A ground-state bootstrap for a spin-½ chain with XXZ, YXY and ZX terms

Each site n ∈ ℤ has a spin ½, with Pauli matrices Xₙ, Yₙ, Zₙ, and

H = Σₙ [−XₙXₙ₊₁Zₙ₊₂ + 0.75 YₙXₙ₊₁Yₙ₊₂ + 1.5 ZₙXₙ₊₁].

Without a trial state, bound ⟨Zₙ⟩ and the energy per site, e, in every translation-invariant ground state.

Bounds are rounded outwards (lower ones down, upper ones up). Widths and percentages come from the printed bounds.

A ground state is stationary and no local operator A can lower its energy, so ⟨[H, A]⟩ = 0 and ⟨A†[H, A]⟩ ≥ 0. Here

[H, Xₙ] = 2i(1.5YₙXₙ₊₁ − Xₙ₋₂Xₙ₋₁Yₙ − 0.75Yₙ₋₂Xₙ₋₁Zₙ − 0.75ZₙXₙ₊₁Yₙ₊₂),
[H, Yₙ] = 2i(1.5Zₙ₋₁Zₙ − 1.5XₙXₙ₊₁ + Xₙ₋₂Xₙ₋₁Xₙ − Xₙ₋₁ZₙZₙ₊₁ + 0.75Yₙ₋₁ZₙYₙ₊₁ − ZₙXₙ₊₁Zₙ₊₂),
[H, Zₙ] = 2i(−1.5Zₙ₋₁Yₙ + 0.75Yₙ₋₂Xₙ₋₁Xₙ + Xₙ₋₁YₙZₙ₊₁ − 0.75Yₙ₋₁YₙYₙ₊₁ + 0.75XₙXₙ₊₁Yₙ₊₂ + YₙXₙ₊₁Zₙ₊₂).

A semidefinite program over locally translation-invariant density matrices on four spins gives only ⟨Zₙ⟩ ≥ −1. Each line adds one equation, or the real part of one inequality, rescaled and with its strings translated to the origin. It was picked for its gain and brevity, from up to 12 violated ones tried at that step. Its value at the previous optimum and the program's new bound follow.
- A = Z₁Y₂: ⟨6Z₁ − 3Y₁Y₂ − 6Z₁X₂X₃ − 6Z₁Y₂Y₃ + 3Y₁X₂X₃Y₄ − 4Z₁Z₂X₃Z₄⟩ = 0 (was −6.00), and now ⟨Zₙ⟩ ≥ −0.759.
- A = Y₂ + X₁Y₂ − 2iX₁Z₂: ⟨8Z₁ + 12X₁Z₂ − 9Z₁X₂ + 12X₁Z₃ + 38X₁X₂Z₃ − 6X₁Z₂X₃ − 21Y₁X₂Y₃ + 8X₁X₃Z₄ + 4X₁X₂X₃Z₄ + 8X₁X₂Z₃X₄ − 6Y₁X₂Y₃X₄⟩ ≥ 0 (was −24.27), and now ⟨Zₙ⟩ ≥ −0.692.
- A = Y₁X₂: ⟨6X₁ + 4Z₁Z₃ − 6Y₁Y₂X₃ − 6Z₁Z₂X₃ − 4X₁X₂X₃X₄ + 3Y₁Z₂X₃Y₄⟩ = 0 (was 2.61), and now ⟨Zₙ⟩ ≥ −0.667.
- A = Y₁: ⟨6X₁X₂ − 6Z₁Z₂ − 4X₁X₂X₃ + 4X₁Z₂Z₃ − 3Y₁Z₂Y₃ + 4Z₁X₂Z₃⟩ = 0 (was 2.03), and now ⟨Zₙ⟩ ≥ −0.662.

Starting afresh from ⟨Zₙ⟩ ≤ 1:
- A = Z₁Y₂: ⟨6Z₁ − 3Y₁Y₂ − 6Z₁X₂X₃ − 6Z₁Y₂Y₃ + 3Y₁X₂X₃Y₄ − 4Z₁Z₂X₃Z₄⟩ = 0 (was 6.00), and now ⟨Zₙ⟩ ≤ 0.831.
- A = X₁ − iY₁X₂: ⟨24Z₁X₂ − 12X₁X₂Z₃ + 9Y₁X₂Y₃ − 8X₁X₂X₄⟩ ≤ −12 (was 9.79), and now ⟨Zₙ⟩ ≤ 0.685.
- A = Y₁: ⟨6X₁X₂ − 6Z₁Z₂ − 4X₁X₂X₃ + 4X₁Z₂Z₃ − 3Y₁Z₂Y₃ + 4Z₁X₂Z₃⟩ = 0 (was −3.24), and now ⟨Zₙ⟩ ≤ 0.642.
- A = 2X₁ − 2iY₁X₂ + iZ₁Y₂: ⟨12X₁Z₂ + 12Y₁Y₂ + 57Z₁X₂ + 12X₁X₃ + 12Z₁Z₃ − 26X₁X₂Z₃ + 21Y₁X₂Y₃ − 16X₁X₂X₄ + 6Y₁X₂Y₄⟩ ≤ −24 (was −20.69), and now ⟨Zₙ⟩ ≤ 0.631.

Starting afresh from e ≤ 1.815:
- A = Z₂ + iZ₁Y₂: ⟨24Z₁X₂ − 12X₁X₂Z₃ + 15Y₁X₂Y₃ − 6Y₁Y₂Z₃ − 8Z₁X₃Z₄⟩ ≤ −12 (was 36.30), and now e ≤ −0.060.
- A = X₁Z₂ − Y₁Y₂: ⟨12Z₁X₂ − 20X₁X₂Z₃ + 15Y₁X₂Y₃ + 6Y₁Y₂Z₃ + 8X₁X₂X₄ + 8Z₁X₃Z₄⟩ ≤ 0 (was 17.36), and now e ≤ −0.130.
- A = X₁ − iY₁X₂: ⟨24Z₁X₂ − 12X₁X₂Z₃ + 9Y₁X₂Y₃ − 8X₁X₂X₄⟩ ≤ −12 (was 4.55), and now e ≤ −0.464.

The state may be averaged over complex conjugation and over the Pauli strings that commute with H, which settles many equations. With the remaining ones that fit the window (for single strings A within it), and the inequalities of all A on k adjacent spins, the bounds are as follows. Widths are those of e, relative to the estimate |e| ≈ 1.52006 from the trial state below.

spins | k | equations | ⟨Zₙ⟩ | e | width / |e| | time
3 | 1 | 1 | −0.891 to 0.774 | −2.050 to 0.194 | 148% | 0.06 s
4 | 2 | 5 | −0.605 to 0.583 | −1.777 to −0.535 | 82% | 0.1 s
5 | 3 | 22 | −0.395 to 0.510 | −1.6047 to −0.981 | 41% | 1 s
6 | 3 | 92 | −0.352 to 0.488 | −1.565 to −1.019 | 36% | 23 s

A matrix-product state of bond dimension 32 has ⟨Zₙ⟩ = 0.0533 and proves e ≤ −1.52006. On five spins:

conditions | ⟨Zₙ⟩
equations only | −0.594 to 0.681
equations, k = 1 | −0.594 to 0.600
equations, k = 2 | −0.531 to 0.527
equations, k = 3 | −0.395 to 0.510
e ≤ −1.52006 only | −0.235 to 0.365
equations, k = 3, e ≤ −1.52006 | −0.128 to 0.318

The interval from commutators, of width 0.905, is 1.5 times wider than the one from the trial energy, of width 0.600. On five spins positivity alone gives e ≥ −1.6141, and commutators raise that to −1.6047, closing about 10% of its gap to −1.52006. Without a trial state, the best bounds are −0.352 ≤ ⟨Zₙ⟩ ≤ 0.488 and −1.565 ≤ e ≤ −1.019. They come from the first table's row for six spins. The programs' certificates are not printed.